Delsarte–Yudin and Cohn–Woo three-point bounds for 18 particles on the sphere S⁹ with the Coulomb repulsion 1/r

N = 18 classical particles lie on the unit sphere in ℝ¹⁰, and r is the chord between two. The energy E sums 1/r over all 153 pairs, and E₀ is its minimum.

Bounds are rounded outwards (lower ones down, upper ones up). The percentages that pairs and triples leave or close come from the printed bounds.

With t = x·y = 1 − r²/2, a pair has f(t) = 1/(2 − 2t)^(1/2). The zonal polynomials of S⁹ are P₁ = t, P₂ = (10t² − 1)/9, P₃ = (4t³ − t)/3, P₄ = (56t⁴ − 24t² + 1)/33, … By the addition theorem, each structure factor S_k = 1 + (1/9) Σ_pairs P_k(t) is a sum of squares. For h = Σ c_k P_k,
E = 162 c₀ − 9 h(1) + Σ_pairs (f − h) + 9 Σ_(k≥1) c_k S_k,
so E₀ ≥ 162 c₀ − 9 h(1) if h ≤ f and c₁, c₂, … ≥ 0.

Where should h touch f? The uniform moments are ⟨t^j⟩ = 0, 1/10, 0, … If S₁ to S_m vanished, a particle's 17 partners would have Σ t^j = 18⟨t^j⟩ − 1 = −1, 4/5, −1, … up to j = m. Rule m, the Gauss or Radau quadrature for these sums, puts w partners at each root t of a polynomial. As f's derivatives are nonnegative, its Hermite interpolant there is an h ≤ f. Each has c_k ≥ 0, and proves E₀ ≥ 9 Σ w f. The last column is the rule's own 1 + Σ w P_(m+1)(t), which no real configuration can make negative. All entries are calculated from the unrounded t and w.
m | polynomial | t (w) | f(t) | lower bound | S_(m+1)
1 | 17t + 1 | −1/17 (17) | 0.6872 | 105.13 | −0.82
2 | (t + 1)(80t + 1) | −1 (0.8), −0.013 (16.2) | 0.5000, 0.7027 | 106.062 | 0.27
At m = 3, 35t² + 45t + 1 has a root outside (−1, 1). Rule 2 has S₄ = 2.3, S₅ = 0.17, S₆ = 1.6, S₇ = 0.22, S₈ = 1.9, and nothing negative up to k = 14, so by duality those degrees add nothing.

For an explicit h of degree 2, round the nodes to −1, 0, 0 (doubled where h is tangent). Calculated unrounded and shown to 5 decimals, f's divided differences are
order 0: 0.5, 0.70711, 0.70711
order 1: 0.20711, 0.35355
order 2: 0.14645
h = 0.5 + 0.20711(t + 1) + 0.14645(t + 1)t
= 0.70711 + 0.35355t + 0.14645t²
= 0.72175 + 0.35355 P₁ + 0.1318 P₂.
Here f − h = (t + 1)t² f⁽³⁾(ξ)/6 ≥ 0, h(1) = 1.2071 and E₀ ≥ 106.05.

Could real particles follow rule 2? Call its shells A, B. The polynomials ℓ_a = Σ ℓ_ak P_k that are 1 on shell a and 0 on the others are −0.0127 − 1.0127 P₁, 1.0127 + 1.0127 P₁. Sums of their products would be uniform averages, so a pair in shell c, at t, would carry 18 Σ ℓ_ak ℓ_bk P_k(t)/n_k − ℓ_a(1)δ_bc − ℓ_b(1)δ_ac triangles with the other sides a and b, where n_k = 1, 10 counts harmonics. The table uses the unrounded t and ℓ.
ab on c | Gram determinant | count
AA on A | −4 | 0.208
AB on A | −1.025 | −0.41
BB on A | −0.001 | 16.613
AA on B | −1.025 | −0.02
AB on B | −0.001 | 0.818
BB on B | 1 | 14.385
The count is negative for AB on A and AA on B. The count is positive, although a negative determinant forbids the triangle, for AA on A, BB on A and AB on B.

For three distinct particles x, y, z let u = x·y, v = x·z, p = y·z − uv and q = (1 − u²)(1 − v²). The zonal polynomials of the azimuths about x become Q₀ = 1, Q₁ = p, Q₂ = (9p² − q)/8, Q₃ = (11p³ − 3pq)/8, Q₄ = (143p⁴ − 66p²q + 3q²)/80, Q₅ = (39p⁵ − 26p³q + 3pq²)/16, … Averaged over triples, M_k[i, j] = 16⟨u^i v^j Q_k⟩ + ⟨u^(i+j) (1 − u²)^k⟩ is positive semidefinite, by the same addition theorem, and the Gram determinant requires q ≥ p². A semidefinite program adds this up to total degree D, and interval arithmetic verifies its bound.
D | moments | nearest shells t (w) with w > 0.06, uncertified | lower bound | seconds
4 | 10 | −1 (0.8), −0.05 (4.1), 0.001 (12.1) | 106.0828 | 0.09
6 | 22 | −0.96 (0.9), −0.06 (2.8), 0 (13.3) | 106.1061 | 0.3
8 | 40 | −1 (0.4), −0.97 (0.3), −0.39 (0.5), −0.003 (15.7) | 106.1310 | 0.96
10 | 66 | −1 (0.7), −0.31 (0.8), −1×10⁻⁵ (15.4) | 106.1317 | 1.2
12 | 101 | −1 (0.7), −0.31 (0.8), 0 (15.4) | no gain | 3.5
14 | 146 | −1 (0.7), −0.31 (0.8), 0 (15.4) | no gain | 7.1

The best of 1000 numerical descents has, numerically, 2 kinds of site (12 + 6). Its pairs lie at t = −1 (×6), −1/2 (×6), 0 (×141), where f = 0.5000, 0.5774, 0.7071. Its verified energy gives 106.1317 ≤ E₀ ≤ 106.1662. Random positions average 113.369, so the correlation energy (the amount that the upper bound saves) is 7.203. Pairs alone leave 1.4% of the correlation energy. Triples close 20.0% of that at D = 4, 42.3% at D = 6, 66.2% at D = 8, 66.9% at D = 10, 66.9% at D = 12 and 66.9% at D = 14, leaving 0.48%.

At D = 6 the gain over pairs (uncertified) falls to 13% without M₁ and 21% without M₂. It stays above 95% without any one of q ≥ p², M₀ and M₃. At D = 12, S₁ to S₄ are 0, 0.021, 0.32, 2.2 in the relaxed optimum (where 0 means under 10⁻⁴) and 0, 0.037, 0.33, 2.1 in the trial. On the trial, the certificate's slack comes from M₂ (86%), pairs off the contacts (6%) and smaller terms (8%). No pair's slack can exceed the gap, so interval bounds on it show that a ground state has every r ≥ 0.7.